Three protons and five neutrons in the 0d5/2 shell with an attraction in J = 5 pairs alone: bounds on the lowest I = 1, T = 1 level

Three protons and five neutrons occupy one j = 5/2 orbit, a finite basis of 12 states. In MeV,
H = −n₅,
where n_J counts the pairs of angular momentum J = 0, …, 5 (isospin 1 for even J, 0 for odd). The lowest level thus has as many J = 5 pairs as its quantum numbers permit. Bound E, the lowest of the two levels with total spin I = 1 and isospin T = 1.

Bounds are rounded outwards (lower ones down, upper ones up). Gaps and percentages come from the printed numbers.

⟨H⟩ depends only on the mean n_J ≥ 0, so minimizing it under any conditions that every state obeys bounds E from below. There are 8·7/2 = 28 pairs, so E ≥ 28·(−1) = −28. Written as a sum over pairs, T² fixes Y = n₀ + n₂ + n₄ at T(T + 1)/2 + 3·8·6/8 = 19. Likewise I² fixes X = 2 n₁ + 6 n₂ + 12 n₃ + 20 n₄ + 30 n₅ at I(I + 1) + 8·6·j(j + 1) = 2 + 420 = 422. These sum rules give −9.00, at n₂ = 114/7, n₄ = 19/7 and n₅ = 9.

The square of the rank-k multipole operator (k = 2, …, 5) can't be negative. Recoupled into pairs, it is G_k = 8 + 2 Σ R_k(J) n_J ≥ 0, with R_k(J) = −6(−1)^J{5/2 5/2 J; 5/2 5/2 k} (a 6j symbol). The isovector one (k ≥ 1) is G′_k = 24 + 2 (Σ_(J even) − 3 Σ_(J odd)) R_k(J) n_J ≥ 0. The four holes form pairs too. In a channel of w = 2J + 1 (singlet) or 3(2J + 1) (triplet) states, reordering the operators counts h_J = n_J + w(1 − 2·8/12) ≥ 0 of them, so n₀ ≥ 1, n₁ ≥ 1, n₂ ≥ 5, n₃ ≥ 7/3, n₄ ≥ 9 and n₅ ≥ 11/3. The SO(5) quasi-spin Casimir gives n₀ = [(8 − v)(10 − v)/4 + t(t + 1) − 2]/6 at seniority v and reduced isospin t. State counting allows (v, t) = (2, 0) and (4, 1), with n₀ = 5/3 and 1, so n₀ ≤ 5/3.

Of these 16 inequalities the minimum violates seven. Each step imposes the violated one that raises the bound most. Only the closest runners-up are named.
1. G′₁ = 24 − (70 n₀ − 186 n₁ + 46 n₂ − 66 n₃ − 10 n₄ + 150 n₅)/35 is −35.2 there. Imposing G′₁ ≥ 0 gives E ≥ −6.25, at n₁ = 11/4, n₂ = 151/14, n₄ = 115/14 and n₅ = 25/4. In its place, n₃ ≥ 7/3 would give −6.67, G₅ (which was −3.7) would give −7.65 and n₁ ≥ 1 would give −8.00.
2. Imposing n₃ ≥ 7/3 gives E ≥ −5.42, at n₁ = 5/4, n₂ = 151/14, n₃ = 7/3, n₄ = 115/14 and n₅ = 65/12. In its place, n₀ ≥ 1 would give no gain, n₄ ≥ 9 would give no gain and G₄ (which was −6.0) would give no gain.
3. Imposing n₀ ≥ 1 gains nothing, but moves the minimum to n₀ = 1, n₁ = 5/4, n₂ = 131/14, n₃ = 7/3, n₄ = 121/14 and n₅ = 65/12.
4. Imposing n₄ ≥ 9 gains nothing, but moves the minimum to n₀ = 11/6, n₁ = 5/4, n₂ = 49/6, n₃ = 7/3, n₄ = 9 and n₅ = 65/12.
5. Imposing n₀ ≤ 5/3 gives E ≥ −5.39, at n₀ = 5/3, n₁ = 9/7, n₂ = 25/3, n₃ = 7/3, n₄ = 9 and n₅ = 113/21.
Now all 16 hold, and G′₁ and n₀ ≥ 1 are no longer tight. The linear program's multipliers give a certificate, in which no term after the first is negative in this sector. Using Σ n_J = 28,
H = −113/21 + (5/14) h₃ + (1/2) h₄ + (3/14) (5/3 − n₀) + (1/7) (Y − 19) − (1/28) (X − 422) ≥ −113/21.
Leaving out one group at a time, the linear program falls to −6.00 without the hole pairs and to −5.42 without seniority, and can spare the G′_k, the even-rank G_k or the odd-rank G_k.

Trial states in this sector bound E from above. One of greatest G₂, with n_J ≈ 1.38, 1.94, 7.21, 2.52, 10.42, 4.54, gives E ≤ −4.54. The best I = 1, T = 1 vector in 15 determinants (20 ms), with n_J ≈ 1.18, 1.70, 7.76, 2.67, 10.06, 4.63, gives E ≤ −4.62. The best vector's excess of 0.77 MeV over −5.39 comes from the certificate's terms (multiplier times value in the unrounded state), led by (1/2)·1.06 for h₄ (69%), (5/14)·0.338 for h₃ (16%) and (3/14)·0.485 for (5/3 − n₀) (13%). The other 2% is rounding.

For O of the form a†a†a† (T1) or a†a†a (T2), the three-body terms of O†O + OO† ≥ 0 cancel, which leaves 25 matrix conditions on the n_J, of size ≤ 6. Step 5 violates four, above all T2 at rank 13/2 and isospin 1/2. That one implies −119 n₀ + 113 n₁ − 84 n₂ + 56 n₃ + 45 n₄ + 25 n₅ ≥ 0, where step 5 has −83, and this cut alone gives −5.15. With all 25, a minimum (uncertified) has n_J ≈ 1.67, 1.58, 7.75, 2.33, 9.58, 5.09.
conditions | E ≥ | gap | time
sum rules | −9.00 | 438% | <1 ms
linear program | −5.39 | 77% | 1 ms
+ T1 | −5.39 | 77% | 10 ms
+ T2 | −5.10 | 48% | 30 ms
Gaps to the upper bound are shares of the 1 MeV spread of the pair energies. So −5.10 ≤ E ≤ −4.62 MeV, with the lower bound from the T2 row, whose own certificate isn't printed.

Adding ⟨H⟩ ≤ −4.62 and extremizing each n_J encloses its mean in the true lowest state.
J | linear program | + T1, T2
0 | 1.00 to 1.67 | 1.00 to 1.67
1 | 1.00 to 2.05 | 1.04 to 2.05
2 | 6.81 to 9.00 | 6.81 to 8.53
3 | 2.33 to 3.38 | 2.33 to 3.34
4 | 9.00 to 10.53 | 9.47 to 10.53
5 | 4.62 to 5.39 | 4.62 to 5.10